The transverse-field Ising model on a trivalent cage of 4 triangles and 6 hexagons, at Γ = 1

With Pauli matrices on 16 sites, H = C − Γ Σ Xᵢ and C = Σ J ZᵢZⱼ over 24 bonds:
J = 1 on the path 1–2–…–16, 1–3, 1–7, 2–10, 4–12, 5–16, 6–8, 9–15, 11–13, 14–16
Bound the lowest energy E₀.

Bounds are rounded outwards (lower ones down, upper ones up), and the values g(b) are rounded down before they are summed. Errors come from the printed bounds.

C is least, −16, in 10 configurations, such as {2,3,5,7,9,11,12,14} down, which frustrates 2–3, 6–8, 11–12, 15–16. So −16 − 16×1 = −32 ≤ E₀ ≤ −16. Give each site half of its bonds' energy, of size at most ½Σ|J|. Xᵢ anticommutes with that, so E₀ ≥ −16×√(1² + 1.5²) ≥ −28.845. That ignores frustration. Sharing out only 0.6C, and bounding the rest by C's minimum, E₀ ≥ −0.4×16 − 16×√(1² + 0.9²) ≥ −27.926.

No off-diagonal element is positive, so E₀ ≥ min Hψ/ψ over configurations, for any ψ > 0 (Barta). Take ψ = r^(C/2) with r = 0.693. If flipping site i raises C by 2bᵢ, then Hψ/ψ = Σ g(bᵢ) with g(b) = −b/2 − 0.693ᵇ, which is at least −1.833 at b = 3, −1.193 at 1, −0.944 at −1, −1.505 at −3. The worst configuration at 7 of the 19 values of C:
C | configurations | down spins of the worst | Hψ/ψ
−16 | 10 | {2,3,5,7,9,11,12,14} | 8g(3) + 8g(1) ≥ −24.208
−14 | 72 | {1,3,5,8,10,12,15} | 8g(3) + 6g(1) + 2g(−1) ≥ −23.71
−12 | 336 | {3,5,8,10,12,15} | 8g(3) + 4g(1) + 4g(−1) ≥ −23.212
−4 | 8464 | {1,2,4,6,8,11} | 4g(3) + 7g(1) + 2g(−1) + 3g(−3) ≥ −22.086
2 | 9168 | {1,2,4,6,8} | 3g(3) + 5g(1) + 3g(−1) + 5g(−3) ≥ −21.821
8 | 2740 | {2,3,11,12} | 8g(1) + 8g(−3) ≥ −21.584
24 | 2 | {} | 16g(−3) ≥ −24.08
The other 12 values of C give at least −23.054, so Barta's bound is E₀ ≥ −24.208.

The eigenvector certifies −21.66971 ≤ E₀ ≤ −21.66970. It has mean X ≈ 0.64, and weight ≈ 0.17 on the 10 minima of C. Optimized Barta and Rayleigh bounds, with sizes counted after symmetry, and errors from that upper end relative to the 5.6697 that it gains below −16:
  log ψ ∝ C (1 parameter): −24.196 (45%) and −21.073 (11%)
  a weight per bond (5 parameters): −23.520 (33%) and −21.192 (8.4%)
  + ZᵢZⱼ at distance 2 (10 parameters, 0.2 s): −22.406 (13%) and −21.569 (1.8%)
  + all ZᵢZⱼ (23 parameters, 0.3 s): −22.103 (7.6%) and −21.623 (0.82%)
  + any function of each bᵢ (26 parameters, 0.6 s): −21.966 (5.2%) and −21.637 (0.58%)
Minimizing ⟨H⟩ subject only to ⟨O†O⟩ ≥ 0 needs no enumeration. It gives −22.681 (18%; 72 moments) with O spanned by 1 and single Paulis, −22.586 (16%; 157 moments) with bond ZZ too and −21.822 (2.7%; 1047 moments, 2 s) with all bond strings.

The two simple lower bounds at other fields, each retuned, with wC shared out among the sites and the rest bounded by C's minimum:
Γ | w | anticommutation ≥ | r | Barta ≥ | E₀ ≤
0.25 | 0.15 | −18.99 | 0.46 | −17.12 | −16.44
3 | 1 | −53.67 | 0.8587 | −51.81 | −49.87
10 | 1 | −161.79 | 0.9523 | −161.28 | −160.58